Nine strictly correlated electrons in a harmonic dot

In the continuous plane, nine electrons have the angle-averaged density ρ of oscillator orbitals of unit length. By radial nodes and angular momentum, the occupations are 2 in (0, 0), 4 in (0, 1), 2 in (1, 0) and 1 in (0, 2). Pairs at distance d repel with w = 1/d. V is the least mean repulsion of any plan, a joint distribution of the 9 positions with density ρ.

Bounds on V are rounded outwards (lower ones down, upper ones up), and percentages come from the printed numbers unless stated otherwise.

A first bound uses only ∫r²ρ = 2·1 + 4·2 + 2·3 + 1·3 = 19. As Σ_{i<j} d² = 9Σ|r_i|² − |Σr_i|², the mean d² of the 36 pairs is at most (1/4)·19 = 4.75, and since w is falling and convex in d², V is at least 36 times w at that d²: V ≥ 16.5.

Upper bounds. The mean number N(r) within r is 1, 2, … at r = 0.532, 0.794, 1.01, 1.21, 1.40, 1.59, 1.80, 2.09. Cut ρ into 1800 thin annuli of equal weight, deal them into 200 equally likely configurations, optimize each one's angles and rotate it at random. Placing electrons at N(r) = t, 1 + t, 2 + t, … for 0 < t < 1 gives V ≤ 20.8588, the zigzag t, 2 − t, 2 + t, 4 − t, 4 + t, … gives 20.7727, and annealing the deal gives 20.7500 (5 s).

Lower bounds. Suppose w ≥ g = u(r) + u(r′) + Σ_{l≤L} K_l(r, r′) cos lθ at all radii and mutual angles θ, where each kernel K_l is positive semidefinite. Summed over all pairs and self-pairs, its term is a sum of squared multipole moments, which average at least those of ρ (zero for l > 0). So V ≥ 8∫ρu + ½∬ρρK₀ − ½Σ∫ρK_l(r, r). A semidefinite program finds g in 18 radial splines, and interval arithmetic checks it everywhere, lowering it slightly where needed. Gaps to the best plan are relative to its repulsion:
L | unknowns | V ≥ | gap | time | g at r = r′ = 1.3
0 | 171 | 15.3000 | 26% | 4 s | 0.385
1 | 342 | 19.1039 | 7.9% | 9 s | 0.540 + 0.217 cos θ
2 | 513 | 20.2763 | 2.3% | 9 s | 0.628 + 0.340 cos θ + 0.097 cos 2θ
3 | 684 | 20.6522 | 0.47% | 8 s | 0.683 + 0.423 cos θ + 0.158 cos 2θ + 0.046 cos 3θ
4 | 855 | 20.7314 | 0.090% | 9 s | 0.711 + 0.465 cos θ + 0.191 cos 2θ + 0.070 cos 3θ + 0.017 cos 4θ
6 | 1197 | 20.7358 | 0.068% | 19 s | 0.718 + 0.477 cos θ + 0.201 cos 2θ + 0.078 cos 3θ + 0.022 cos 4θ + 0.003 cos 5θ
8 | 1539 | 20.7363 | 0.066% | 24 s | 0.719 + 0.478 cos θ + 0.201 cos 2θ + 0.078 cos 3θ + 0.023 cos 4θ + 0.003 cos 5θ + 0.001 cos 8θ
Terms of g under 0.0005 in size are left out.

So 20.7363 ≤ V ≤ 20.7500. What follows is uncertified. In the best plan, multipole fluctuations account for 3% of the unrounded gap (l = 0), 21% (l = 1), 3% (l = 2), 6% (l = 3), 2% (l = 4) and 4% (l = 5). The rest is any other l, w − g on the plan's pairs, and discretization.

The bound's derivative approximates the Kantorovich potential v = δV/δρ; a trap −v would balance the repulsion. The last three columns are averages over the best plan, for an electron at r and for the count within r:
r | N(r) | ρ | v − v(2.6) | r² × outward force | distance to nearest neighbour | count's variance
0.23 | 0.21 | 1.2 | 3.87 | 0.03 | 1.0 | 0.16
0.4 | 0.59 | 1.1 | 3.73 | 0.17 | 0.98 | 0.24
0.66 | 1.46 | 0.92 | 3.38 | 0.65 | 1.0 | 0.28
0.87 | 2.33 | 0.81 | 3.03 | 1.35 | 1.1 | 0.48
1.1 | 3.42 | 0.73 | 2.58 | 2.59 | 1.0 | 0.47
1.2 | 3.93 | 0.69 | 2.37 | 3.09 | 1.1 | 0.56
1.4 | 5.00 | 0.61 | 1.94 | 4.13 | 1.1 | 0.11
1.6 | 6.05 | 0.50 | 1.53 | 5.06 | 1.3 | 0.15
1.7 | 6.54 | 0.44 | 1.34 | 5.47 | 1.3 | 0.26
1.9 | 7.39 | 0.31 | 0.980 | 6.20 | 1.3 | 0.25
2.3 | 8.47 | 0.12 | 0.368 | 7.13 | 1.5 | 0.31
2.6 | 8.82 | 0.044 | 0 | 7.51 | 1.8 | 0.15

How closely the rounded series for g follow w at r = r′ = 1.3 (rounded and not yet lowered, they can slightly exceed it):
θ | w | L = 1 | L = 2 | L = 4 | L = 8
15° | 2.947 | 0.750 | 1.040 | 1.384 | 1.422
30° | 1.486 | 0.728 | 0.971 | 1.201 | 1.219
45° | 1.005 | 0.693 | 0.868 | 0.973 | 0.978
60° | 0.769 | 0.649 | 0.750 | 0.770 | 0.769
75° | 0.632 | 0.596 | 0.632 | 0.625 | 0.627
90° | 0.544 | 0.540 | 0.531 | 0.537 | 0.542
105° | 0.485 | 0.484 | 0.456 | 0.483 | 0.484
120° | 0.444 | 0.432 | 0.410 | 0.445 | 0.444
150° | 0.398 | 0.352 | 0.382 | 0.395 | 0.396
180° | 0.385 | 0.323 | 0.385 | 0.384 | 0.385

Each program's dual is a relaxed pair distribution. In any plan 9 + 2⟨Σ_{i<j} cos lθ⟩ is a mean square, but these distributions need to keep it nonnegative only for l ≤ L:
l | L = 1 | L = 2 | L = 4 | L = 8 | plan
1 | 0.4 | 0.1 | 0.1 | 0.1 | 0.1
2 | −57 | 1.8 | 0.5 | 0.4 | 0.2
3 | 32 | −46 | 4 | 5 | 5
4 | 62 | 37 | 1.8 | 1.7 | 1.4
5 | −23 | 9 | −10 | 0.7 | 0.4
6 | −27 | 43 | 47 | 38 | 38

Some of the plan's configurations, as radii and angles from the outermost, with their repulsion before rounding:
2.2 at 0°, 2.1 at 164°, 1.8 at 83°, 1.5 at 261°, 1.1 at 317°, 1.1 at 206°, 0.93 at 37°, 0.90 at 127°, 0.16 at 271°: repulsion 20.8
2.6 at 0°, 1.9 at 151°, 1.7 at 77°, 1.5 at 254°, 1.3 at 314°, 1.1 at 199°, 0.97 at 24°, 0.73 at 117°, 0.28 at 278°: repulsion 20.6
2.8 at 0°, 1.8 at 138°, 1.6 at 246°, 1.5 at 69°, 1.3 at 307°, 1.1 at 190°, 0.95 at 12°, 0.62 at 112°, 0.37 at 267°: repulsion 20.6
2.2 at 0°, 2.0 at 131°, 1.7 at 244°, 1.5 at 65°, 1.3 at 304°, 1.3 at 187°, 0.76 at 10°, 0.66 at 117°, 0.44 at 249°: repulsion 20.9
2.7 at 0°, 1.7 at 126°, 1.7 at 236°, 1.4 at 62°, 1.4 at 300°, 1.2 at 181°, 0.93 at 1°, 0.50 at 105°, 0.48 at 257°: repulsion 20.6